Effective mass along ∇y from the ground state's density, in a monoclinic lattice with space group P2/c

In the infinite continuum, H = −∇² + (∇²√ρ)/√ρ has ground state √ρ, where

ρ = 1 − 0.5 C₁ − 0.35 C₂ + 0.25 C₃
C₁ = cos x
C₂ = cos y
C₃ = sin y sin z

The coordinates are the phases of the reciprocal basis vectors, in which ∇² = ∂x² + 0.5∂x∂z + 1.25∂y² + 1.5∂z². For small k along ∇y the lowest band is φ|k|². Bound φ = m/m*, which is also a mean-field condensate's superfluid fraction at this density.

Bounds are rounded outwards (lower ones down, upper ones up). Percentages come from the printed numbers.

For periodic u, the state √ρ exp(iκ(y + u)) has energy κ²J, where J = ⟨ρ|∇(y + u)|²⟩ is a mean over the cell. The best u is exact to order κ², so φ = min J/1.25. Subdividing the cell proves 0.06 ≤ ρ ≤ 1.94, so φ ≥ 0.06. By Cauchy–Schwarz, any conserved current also gives a lower bound. A uniform one gives φ ≥ 1/⟨1/ρ⟩ ≥ 0.69, and straight streamlines (Leggett) the mean of each line's harmonic mean, φ ≥ 0.90. At fixed y, ρ averages to 1 − 0.35 cos y, so the best u(y) gives the harmonic mean of that, φ ≤ 0.937.

Any u has a residual r = ∇·ρ∇(y + u), and correcting it would lower J by exactly ⟨r (−∇·ρ∇)⁻¹ r⟩. Replacing ρ there by its extremes puts the minimum between J − R/0.06 and J − R/1.94, where R = ⟨r (−∇²)⁻¹ r⟩. These nine waves are needed, with −∇²f = tf:

wave | t | mean square
f₁ = sin y | 1.25 | 1/2
f₂ = cos y sin z | 2.75 | 1/4
f₃ = sin z | 1.5 | 1/2
f₄ = cos x sin y | 2.25 | 1/4
f₅ = sin(x − z) cos y | 3.25 | 1/4
f₆ = sin(x + z) cos y | 4.25 | 1/4
f₇ = sin 2y | 5 | 1/2
f₈ = cos 2y sin z | 6.5 | 1/4
f₉ = sin 2y cos 2z | 11 | 1/4

∇y·∇C₁ = 0, ∇y·∇C₂ = −1.25 f₁ and ∇y·∇C₃ = 1.25 f₂. So u = 0 has r = 0.4375 f₁ + 0.3125 f₂ and R = 0.4375²×(1/2)/1.25 + 0.3125²×(1/4)/2.75 ≈ 0.08544, giving −0.140 ≤ φ ≤ 0.965, which gains nothing from below. Next vary u in f₁ and f₂.

−∇·(C₁∇f₁) = (5/4) f₄
−∇·(C₂∇f₁) = (5/4) f₇
−∇·(C₃∇f₁) = −(5/4) f₈
−∇·(C₁∇f₂) = −(5/4) f₅ + (3/2) f₆
−∇·(C₂∇f₂) = (3/4) f₃ + 2 f₈
−∇·(C₃∇f₂) = (5/8) f₇ − (11/8) f₉

With coefficients c₁ and c₂, J = 1.25 − 0.4375 c₁ − 0.15625 c₂ + 0.625 c₁² + 0.6875 c₂². Near its minimum, u = 0.35 f₁ + 0.11 f₂ has J ≈ 1.165 and
r = 0.01 f₂ + 0.028875 f₃ + 0.21875 f₄ − 0.06875 f₅ + 0.0825 f₆ + 0.1359375 f₇ + 0.186375 f₈ + 0.0378125 f₉.
Then R ≈ 0.00958 (its largest parts being 55% from f₄, 19% from f₇ and 14% from f₈), so 0.80 ≤ φ ≤ 0.93. The best u has the symmetry of ∇y·∇ρ, and all such waves up to a cutoff give:

symmetrized waves in u | J/1.25 ≤ | φ ≥ | φ ≤ | width/(1 − φ) | time
5 with t ≤ 2.75 | 0.927 | 0.858 | 0.925 | 84% | 5 ms
11 with t ≤ 5.25 | 0.924 | 0.886 | 0.923 | 46% | 0.9 ms
25 with t ≤ 9.5 | 0.9210 | 0.9135 | 0.9208 | 9.1% | 0.9 ms
57 with t ≤ 17 | 0.9203 | 0.9184 | 0.9202 | 2.2% | 1 ms
128 with t ≤ 29 | 0.92005 | 0.91975 | 0.92004 | 0.36% | 7 ms
285 with t ≤ 50.25 | 0.920004 | 0.919966 | 0.920003 | 0.046% | 14 ms
537 with t ≤ 77.75 | 0.9199982 | 0.9199932 | 0.9199981 | 0.0061% | 37 ms

So 1.0869587 ≤ m*/m ≤ 1.0869646. Second order in ρ − 1 gives 1 − 0.08544/1.25, which is provably too high, by about 15% of 1 − φ. Along ∇x, φ lies in [0.8575, 0.8576], so that direction is heavier. Along ∇z, φ lies in [0.9838, 0.9839], so that direction is lighter.

Changing the modulation gives:

ρ | second order | certified φ
1 − 0.25 C₁ − 0.175 C₂ + 0.125 C₃ | 0.9829 | [0.9823, 0.9824]
1 − 0.35 C₂ + 0.25 C₃ | 0.9316 | [0.9285, 0.9286]
1 − 0.5 C₁ + 0.25 C₃ | 0.9929 | [0.9920, 0.9921]
1 − 0.5 C₁ − 0.35 C₂ | 0.9388 | [0.9301, 0.9302]